Cutting a ring of 11 sites with bonds to first and second neighbours into fragments: lower bounds in the Hubbard model

The 11 sites have one orbital each, and the 22 bonds are 1–2–…–11, 1–3, 1–10, 1–11, 2–4, 2–11, 3–5, 4–6, 5–7, 6–8, 7–9, 8–10 and 9–11. The Hamiltonian is H = −t Σ hᵢⱼ + U Σ nᵢ↑nᵢ↓, where hᵢⱼ = Σσ (c†ᵢσ cⱼσ + h.c.) hops along a bond. Here t = −1 and U = 2, so energies are in units of |t|.

We bound E₀, the lowest energy of this finite lattice model with 11 electrons, using interacting pieces of at most five sites.

Bounds are rounded outwards (lower ones down, upper ones up), unless marked “about”. Gaps and percentages come from the printed numbers.

From above, the best determinant found gives −11.379 and a Lanczos vector of spin 1/2 over 213,444 determinants gives E₀ ≤ −11.937, with a hopping energy of −16.0. For a lower bound, put xᵢ = nᵢ − 1 and qᵢ = xᵢ²/2. Since Σxᵢ = 0, the on-site terms equal 2Σqᵢ, and any multiple μΣxᵢ can be subtracted. If H is cut into pieces, E₀ is at least the sum of their lowest eigenvalues, each taken over all electron numbers N and spins S (Anderson's bound).

Start with the triangles. Each term is shared equally among those of the 11 pieces that contain it. Here μ = −1.2. Like pieces share a row.

piece | how many | N, S | energy ≥
0.5(h₁₂ + h₂₃) + h₁₃ + (2/3)(q₁ + q₂ + q₃) + 0.4(x₁ + x₂ + x₃) | 11 | 3, 1/2 | −1.9943

So E₀ ≥ −11×1.9943 = −21.9373. The pieces' ground states disagree: ⟨q₁⟩ is 0.076 in {1, 2, 11} but 0.217 in {1, 10, 11} (the symmetry-averaged trial state has 0.184). Moving a little of a term to the piece where it contributes the higher energy raises the sum.

The next table tunes the shares, then adds a free-electron piece that spans the whole graph (its minimum is −Σ|one-electron levels|), and then lets overlapping pieces trade terms Sᵢ·Sⱼ, xᵢxⱼ and longer hops that cancel in the sum. Each entry has its own tuned μ.

pieces | how many | sites in each | equal | tuned | free piece | trades | gap/hopping energy | seconds
bonds | 22 | 2 | −38.85 | −38.85 | −15.87 | −15.87 | 25% | 0.4
stars (a site and its neighbours) | 11 | 5 | −16.13 | −15.14 | −13.86 | −13.48 | 9.6% | 2.7
connected triples | 44 | 3 | −25.49 | −19.25 | −14.93 | −14.89 | 18% | 1.7
triangles | 11 | 3 | −21.94 | −19.88 | −15.17 | −15.17 | 20% | 0.4
connected sets of four | 88 | 4 | −24.45 | −16.63 | −14.43 | −14.24 | 14% | 5.5
fused triangles (joined in pairs where they share a bond) | 11 | 4 | −18.69 | −17.72 | −14.82 | −14.70 | 17% | 0.5

For the stars, the three steps remove 24%, 31% and 9% of the equal shares' gap. Without the free piece, the tuned bonds, connected triples, triangles and fused triangles do worse than simply dropping U, which gives about −16.63.

Here is a whole certificate on the stars, with the shares from the column “trades” rounded. Here μ = −0.52. Copies are images under the symmetries of H. A piece's slack is its mean in the symmetry-averaged trial state less its bound.

piece | copies | N, S | energy ≥ | slack
0.13(h₁₂ + h₄₅) + 0.26(h₁₃ + h₃₅) + 0.1(h₁₄ + h₂₅) + 0.14(h₁₅ + h₂₄) + 0.23(h₂₃ + h₃₄) + 0.1(q₁ + q₅) + 0.16(q₂ + q₄) + 1.48q₃ + 0.12(x₁ + x₅) + 0.08(x₂ + x₄) + 0.3x₃ − 0.02(x₁x₂ + x₄x₅) + 0.03(x₁x₃ + x₃x₅) + 0.02(x₂x₃ + x₃x₄) − 0.06x₂x₄ − 0.01(S₁·S₂ + S₄·S₅) + 0.01(S₁·S₃ + S₂·S₃ + S₃·S₄ + S₃·S₅) − 0.02S₂·S₄ | 11 | 5, 1/2 | −0.679 | 0.122
0.28(h₁₂ + h₁,₁₁ + h₂₃ + h₃₄ + h₄₅ + h₅₆ + h₆₇ + h₇₈ + h₈₉ + h₉,₁₀ + h₁₀,₁₁) + 0.34(h₁₃ + h₁,₁₀ + h₂₄ + h₂,₁₁ + h₃₅ + h₄₆ + h₅₇ + h₆₈ + h₇₉ + h₈,₁₀ + h₉,₁₁) − 0.2(h₁₄ + h₁₉ + h₂₅ + h₂,₁₀ + h₃₆ + h₃,₁₁ + h₄₇ + h₅₈ + h₆₉ + h₇,₁₀ + h₈,₁₁) − 0.14(h₁₅ + h₁₈ + h₂₆ + h₂₉ + h₃₇ + h₃,₁₀ + h₄₈ + h₄,₁₁ + h₅₉ + h₆,₁₀ + h₇,₁₁) − 0.18(x₁ + x₂ + x₃ + x₄ + x₅ + x₆ + x₇ + x₈ + x₉ + x₁₀ + x₁₁) | 1 | free | −6.121 | 0.313

So E₀ ≥ −11×0.679 − 6.121 = −13.590. The slacks of all copies add up to 1.655, which is this certificate's gap up to rounding, and 81% of that lies in the piece on {1, 2, 3, 4, 5} and its images. The best entry in the table of all the cuts gives −13.48 ≤ E₀ ≤ −11.937.